Classical Heisenberg spins on the edge-decorated honeycomb lattice, with J₁, J₃ and J₄

The infinite edge-decorated honeycomb lattice has sites (2,0), (0,2) of type A and (3,0), (1,1), (0,3) of type B, repeated with periods (2,2) and (−2,4), with metric R² = x² + xy + y². Each site has a classical unit vector S in three dimensions, and H = Σ J Sᵢ·Sⱼ, counting each pair once, with couplings labelled by symmetry class.

class | R² | example | pairs per site
1 | 1 | (2,0) to (1,1), A–B | 6/5
3 | 4 | (2,0) to (0,2), A–A | 3/5
4 | 7 | (0,2) to (3,0), A–B | 12/5

Bound the ground-state energy per site, E₀, for (J₁, J₃, J₄) = (12, 1, −1), (−20, 9, 15), (−12, −10, 5) and (−8, 2, 1).

Decimal bounds are rounded outwards (lower ones down, upper ones up). Gaps come from the printed bounds.

The Luttinger–Tisza method relaxes |S| = 1 on every site to ⟨|S|²⟩ = 1 on average. The energy is then a quadratic form in Fourier modes, so E₀ ≥ min λ(k), where λ is the lowest eigenvalue of Λ = ½ Σ J e^(ik·r), summed over the separations r from one sublattice to another. Here k·r = ux + vy, and the sublattices are those of (0,2), (2,0), (1,1), (0,3) and (3,0). The nonzero upper entries are
Λ₁₂ = (1/2)J₃(e^(i(2u−2v)) + e^(2iv) + e^(−2iu))
Λ₁₃ = (1/2)J₁ e^(i(u−v)) + (1/2)J₄(e^(i(−u+3v)) + e^(i(−3u+v)))
Λ₁₄ = (1/2)J₁ e^(iv) + (1/2)J₄(e^(i(2u−3v)) + e^(i(−2u−v)))
Λ₁₅ = (1/2)J₁ e^(−iu) + (1/2)J₄(e^(i(3u−2v)) + e^(i(u+2v)))
Λ₂₃ = (1/2)J₁ e^(i(−u+v)) + (1/2)J₄(e^(i(3u−v)) + e^(i(u−3v)))
Λ₂₄ = (1/2)J₁ e^(−iv) + (1/2)J₄(e^(i(2u+v)) + e^(i(−2u+3v)))
Λ₂₅ = (1/2)J₁ e^(iu) + (1/2)J₄(e^(i(−u−2v)) + e^(i(−3u+2v)))

Symmetric points of the zone, with some exact eigenvalues, are:
k₁ = (0°, 0°): −3J₃/2, 0 (×2), and two more
k₂ = (60°, 0°): 0, and four more
k₃ = (60°, 30°): 0, and four more

For (12, 1, −1), in terms of each class's mean C = ⟨Sᵢ·Sⱼ⟩, the energy per site is E = (72/5)C₁ + (3/5)C₃ − (12/5)C₄ ≥ −87/5. A squared sum of the spins a, b, c, … of a cluster is never negative, and averaging it over the cluster's symmetry images constrains these means. Brackets give the classes of its pairs. Elaborate squares can do better than simple ones, but are listed only where they match the best bound from λ.
On the straight row a (2,0), b (1,1), c (0,2) [ab, bc in class 1; ac in 3], ⟨|a + 2b + c|²⟩ = 6 + 8C₁ + 2C₃, so L₁ = 3 + 4C₁ + C₃ ≥ 0.
On the triangle a (2,0), b (3,0), c (0,2) [ab in 1; ac in 3; bc in 4], L₂ = ⟨|a + b − c|²⟩ = 3 + 2C₁ − 2C₃ − 2C₄ ≥ 0. So E + 63/5 = 3L₁ + (6/5)L₂ ≥ 0.
In floating point, λ = −11.5204, −11.2583, −11.7526 at the symmetric points. The least found is −11.8320, at k = (23°, −18.7°). A grid of N steps along each reciprocal period misses at most B(2π/N)²/8, where B sums bounds on Λ's second derivatives in those phases. With B = 5, the grids N = 8, 64, 8192 (refined only where needed, in interval arithmetic) have the least λ = −11.8304, −11.83196, −11.83196, and so prove E₀ ≥ −12.22, −11.8380, −11.8320, in 10 s. The eigenvector there would need |S|² = (1.208, 1.208, 0.507, 1.059, 1.018) on the sublattices.
Lyons and Kaplan fix ⟨|S|²⟩ on each type of site, so a shift of Λ’s diagonal that sums to zero costs unit spins nothing. Adding 249/100 on A and −83/50 on B lifts the least λ to −11.6617, at k = (39.8°, 19.6°). With B = 5, the grid N = 8192 has the least λ = −11.6617, and so proves E₀ ≥ −11.6618, in 10 s. The eigenvector there would need |S|² = (0.999, 0.999, 1.178, 1.185, 0.639) on the sublattices.
Coplanar spins at azimuth k·r + φ on the site at r (one φ for each sublattice), with k = (0°, 30.8°), φ = (0°, 0°, 180°, 180°, 180°), all at polar angle 90° (as whenever none is given), have C = (−0.90597, 0.65042, −0.43090) and E ≤ −11.6215. Noncoplanar spins, optimized in the 30-site cell with periods (6,−6), (6,6) (directions not listed), have C = (−0.900464, 0.623912, −0.398304) and E ≤ −11.6364. So −11.6618 ≤ E₀ ≤ −11.6364. Relative to the size of the upper bound, the gaps were 50% (bonds), 8.3% (squares), 1.7% (Luttinger–Tisza) and 0.22% (Lyons–Kaplan).

For (−20, 9, 15), E = −24C₁ + (27/5)C₃ + 36C₄ ≥ −327/5.
On the sites of L₂, ⟨|2b + c − a|²⟩ = 6 − 4C₁ − 2C₃ + 4C₄, so L₃ = 3 − 2C₁ − C₃ + 2C₄ ≥ 0.
On the sites of L₁, L₄ = ⟨|a − b + c|²⟩ = 3 − 4C₁ + 2C₃ ≥ 0. So E + 1047/20 = (33/10)L₃ + (87/20)L₄ + (147/5)(1 + C₄) ≥ 0.
Here λ = −27/2, −30.3109, −37.6769 at the symmetric points. The least found is −38.7481, at k = (33.1°, −8.5°). With B = 133/3, the grids N = 8, 64, 8192 have the least λ = −38.7464, −38.7480, −38.74808, and so prove E₀ ≥ −42.2, −38.802, −38.7481, in 10 s. The eigenvector there would need |S|² = (1.369, 1.369, 1.540, 0.017, 0.705) on the sublattices.
Adding 1251/100 on A and −417/50 on B lifts the least λ to −37.2253, at k = (29.7°, −15.2°). With B = 133/3, the grid N = 8192 has the least λ = −37.2253, and so proves E₀ ≥ −37.2254, in 10 s. The eigenvector there would need |S|² = (1.00, 1.00, 2.38, 0.07, 0.55) on the sublattices.
Coplanar spins with k = (40.5°, 20.3°), φ = (0°, −177.9°, −89°, −89°, 91°) have C = (0.45397, −0.55490, −0.53711) and E ≤ −33.2277. Noncoplanar spins, optimized in the 20-site cell with periods (4,4), (−4,8) (directions not listed), have C = (0.5773502, −0.3333333, −0.5773502) and E ≤ −36.4410. So −37.2254 ≤ E₀ ≤ −36.4410. The gaps were 79% (bonds), 44% (squares), 6.3% (Luttinger–Tisza) and 2.2% (Lyons–Kaplan).

For (−12, −10, 5), E = −(72/5)C₁ − 6C₃ + 12C₄ ≥ −162/5.
On the sites of L₂, L₅ = ⟨|b + c − a|²⟩ = 3 − 2C₁ − 2C₃ + 2C₄ ≥ 0. So E + 99/5 = (24/5)L₃ + (3/5)L₄ + (6/5)L₅ ≥ 0.
Here λ = −15.3899, −14.7224, −14.7577 at the symmetric points. The least found is −15.3899, at k₁. With B = 61/3, the grids N = 8, 64, 8192 each have the least λ = −15.38987, and so prove E₀ ≥ −17.0, −15.415, −15.3899. The eigenvector at (0°, 0°) would need |S|² = (2.44, 2.44, 0.04, 0.04, 0.04) on the sublattices.
Adding 23/6 on A and −23/9 on B lifts the least λ to −14.4322, at k = (58.5°, 0°). With B = 61/3, the grid N = 8192 has the least λ = −14.4322, and so proves E₀ ≥ −14.4323, in 1 s. The eigenvector there would need |S|² = (1.00, 1.00, 0.52, 1.94, 0.54) on the sublattices.
Coplanar spins with k = (60°, −7.3°), φ = (0°, 120°, −120°, 60°, 60°) have C = (0.737326, 0.156296, −0.195801) and E ≤ −13.9048. Noncoplanar spins, optimized in the 15-site cell with periods (6,0), (0,6) (directions not listed), have C = (0.70619, 0.09322, −0.28816) and E ≤ −14.1863. So −14.4323 ≤ E₀ ≤ −14.1863. The gaps were 128% (bonds), 40% (squares), 8.5% (Luttinger–Tisza) and 1.7% (Lyons–Kaplan).

For (−8, 2, 1), E = −(48/5)C₁ + (6/5)C₃ + (12/5)C₄ ≥ −66/5. Better, E + 9 = (9/5)L₄ + (6/5)L₅ ≥ 0.
Here λ = −6, −7.7942, −7.5887 at the symmetric points. The least found is −7.7989, at k = (57.4°, −1.4°). With B = 5, the grids N = 8, 64, 8192 have the least λ = −7.7791, −7.7988, −7.79889, and so prove E₀ ≥ −8.17, −7.8049, −7.7989, in 2 s. The eigenvector there would need |S|² in about the ratio 0.79 : 0.79 : 1 : 0.06 : 0.48 on the sublattices.
Adding 189/100 on A and −63/50 on B lifts the least λ to −7.6374, at k = (59.1°, −0.8°). With B = 5, the grid N = 8192 has the least λ = −7.63735, and so proves E₀ ≥ −7.6374, in 0.6 s. The eigenvector there would need |S|² = (0.9993, 0.9993, 0.0067, 1.5905, 1.4042) on the sublattices.
Coplanar spins with k = (58.7°, 29.3°), φ = (0°, 15.4°, 7.7°, 7.7°, 7.7°) have C = (0.74185, 0.11334, −0.17739) and E ≤ −7.4114. Noncoplanar spins, optimized in the 30-site cell with periods (6,−6), (6,6) (directions not listed), have C = (0.75587, 0.14479, −0.19307) and E ≤ −7.5459. So −7.6374 ≤ E₀ ≤ −7.5459. The gaps were 75% (bonds), 19% (squares), 3.4% (Luttinger–Tisza) and 1.2% (Lyons–Kaplan).